Weighted Anderson clusters for the spin-(1, ½, ½, ½) Heisenberg ladder with columnar dimerization

Each cell n ∈ ℤ has spins aₙ, bₙ, cₙ and dₙ of lengths 1, ½, ½ and ½ (ħ = 1), and

H = Σₙ [−aₙ·cₙ − bₙ·dₙ + 2 (cₙ·aₙ₊₁ + dₙ·bₙ₊₁) + 0.75 (aₙ·bₙ + cₙ·dₙ)].

Bound the ground-state energy per cell, e, by sharing each coupling among its copies in a finite cluster, equally and then optimally.

Gaps and percentage ranges come from the printed, rounded bounds, and the ranges are rounded outwards (lower ends down, upper ends up).

If the translates of K add up to H, then e is at least K's lowest level. All bounds are verified and rounded outwards. On the consecutive sites a₁, b₁, c₁, d₁, a₂, b₂ (written a₁…b₂), equal shares give

K = −a₁·c₁ − b₁·d₁ + 2 (c₁·a₂ + d₁·b₂) + (3/8) (a₁·b₁ + a₂·b₂) + (3/4) c₁·d₁.

The sectors of K begin at −4.474 for total spin 0 (6 multiplets), −4.180 for 1 (13), −3.532 for 2 (11), −1.613 for 3 (5) and 1.3125 for 4 (1). So e ≥ −4.474.

The lowest multiplet has ⟨a₁·b₁⟩ = −0.96 and ⟨a₂·b₂⟩ = −0.36. To first order, moving part of a positive coupling to a copy with a higher mean raises the level. Optimizing and rounding gives

K = −a₁·c₁ − b₁·d₁ + 2 c₁·a₂ + 2 d₁·b₂ − 0.1 a₁·b₁ + 0.85 a₂·b₂ + 0.75 c₁·d₁.

The sectors of K begin at −4.236 for total spin 0, −4.2534 for 1, −3.967 for 2, −1.913 for 3 and 1.3125 for 4. So e ≥ −4.254. This cluster's −4.244 in the table below uses the shares before rounding.

Matrix-product states of bond dimension χ give e ≤ −3.519 (χ = 2), −4.015 (χ = 4), −4.074 (χ = 8), −4.087 (χ = 16) and −4.089 (χ = 32 to 48). For 10 of the 24 clusters tried, picked by their results, the table has the lower bound with equal shares, that level's total spin, and the bound with optimized shares. A gap is the distance to −4.089 as a fraction of |e| ≈ 4.089.

cluster | spins | states | equal shares | total spin | gap | optimized | gap | time
a₁…b₂ | 6 | 144 | −4.474 | 0 | 9.4% | −4.244 | 3.8% | 0.02 s
a₁…c₂ | 7 | 288 | −4.421 | ½ | 8.1% | −4.237 | 3.6% | 0.04 s
a₁…d₂ | 8 | 576 | −4.585 | 0 | 12% | −4.235 | 3.6% | 0.1 s
a₁…a₃ | 9 | 1728 | −4.376 | 1 | 7.0% | −4.175 | 2.1% | 0.1 s
b₁…c₃ | 10 | 2304 | −4.210 | 0 | 3.0% | −4.186 | 2.4% | 0.2 s
c₁…d₃ | 10 | 2304 | −4.310 | 0 | 5.4% | −4.167 | 1.9% | 0.2 s
a₁…b₃ | 10 | 3456 | −4.281 | ½ | 4.7% | −4.142 | 1.3% | 0.2 s
d₁…a₄ | 10 | 3456 | −4.175 | 3/2 | 2.1% | −4.151 | 1.5% | 0.2 s
a₁…c₃ | 11 | 6912 | −4.284 | 1 | 4.8% | −4.140 | 1.2% | 0.5 s
c₁…b₄ | 12 | 13824 | −4.149 | ½ | 1.5% | −4.129 | 0.98% | 0.8 s

So −4.129 ≤ e ≤ −4.089. The lower bound comes from the row c₁…b₄, whose shares are listed below. Optimized, a₁…b₃ already beats the −4.149 of twelve spins with equal shares. The cluster b₁…c₃, which cuts a₁·c₁, d₀·b₁, a₁·b₁ on the left and b₃·d₃, c₃·a₄, c₃·d₃ on the right, leaves an optimized gap of 0.097, which is 1.8 times the 0.053 of a₁…b₃, which cuts c₀·a₁, d₀·b₁ on the left and a₃·c₃, b₃·d₃ on the right. On c₁…d₃ optimizing gains 0.143. With the rest kept equal, reweighting aₙ·cₙ and bₙ·dₙ alone recovers 7% of the unrounded gain; cₙ·aₙ₊₁ and dₙ·bₙ₊₁ alone, 5%; aₙ·bₙ and cₙ·dₙ alone, 80% (separate gains need not add up).

On c₁…b₄, the rounded shares below, listed from left to right, prove e ≥ −4.129. At the optimum, some state of the lowest level gives all copies of a term one mean. The means are uncertified.

term | copies' means at equal shares | new shares | common mean at the optimum | trial state
aₙ·cₙ | 0.37, 0.37 | −0.48, −0.52 | 0.354 | 0.326
bₙ·dₙ | 0.15, 0.15 | −0.51, −0.49 | 0.137 | 0.123
cₙ·aₙ₊₁ | −0.95, −0.91, −0.94 | 0.16, 1.22, 0.62 | −0.936 | −0.936
dₙ·bₙ₊₁ | −0.63, −0.59, −0.61 | 0.34, 1.35, 0.31 | −0.616 | −0.618
aₙ·bₙ | −0.47, −0.51, −0.52 | 0.15, 0.53, 0.07 | −0.500 | −0.497
cₙ·dₙ | −0.21, −0.22, −0.21 | 0.02, 0.47, 0.26 | −0.213 | −0.212

The classical energy is −2.8125, so fluctuations deepen it by 45.3 to 46.9%. Linear spin-wave theory gives −3.7823, above [−4.129, −4.089].

With coupling J on aₙ·bₙ and cₙ·dₙ, the cluster a₁…b₂ has these rounded best shares. The upper bounds use χ ≤ 16.

J | equal-share bound | shares of aₙ·bₙ | e ≥ | e ≤
0.375 | −4.190 | −0.05, 0.425 | −4.032 | −3.878
1.125 | −4.810 | −0.1, 1.225 | −4.568 | −4.398
1.5 | −5.191 | 0, 1.5 | −4.984 | −4.781
2.25 | −6.068 | 0, 2.25 | −5.893 | −5.684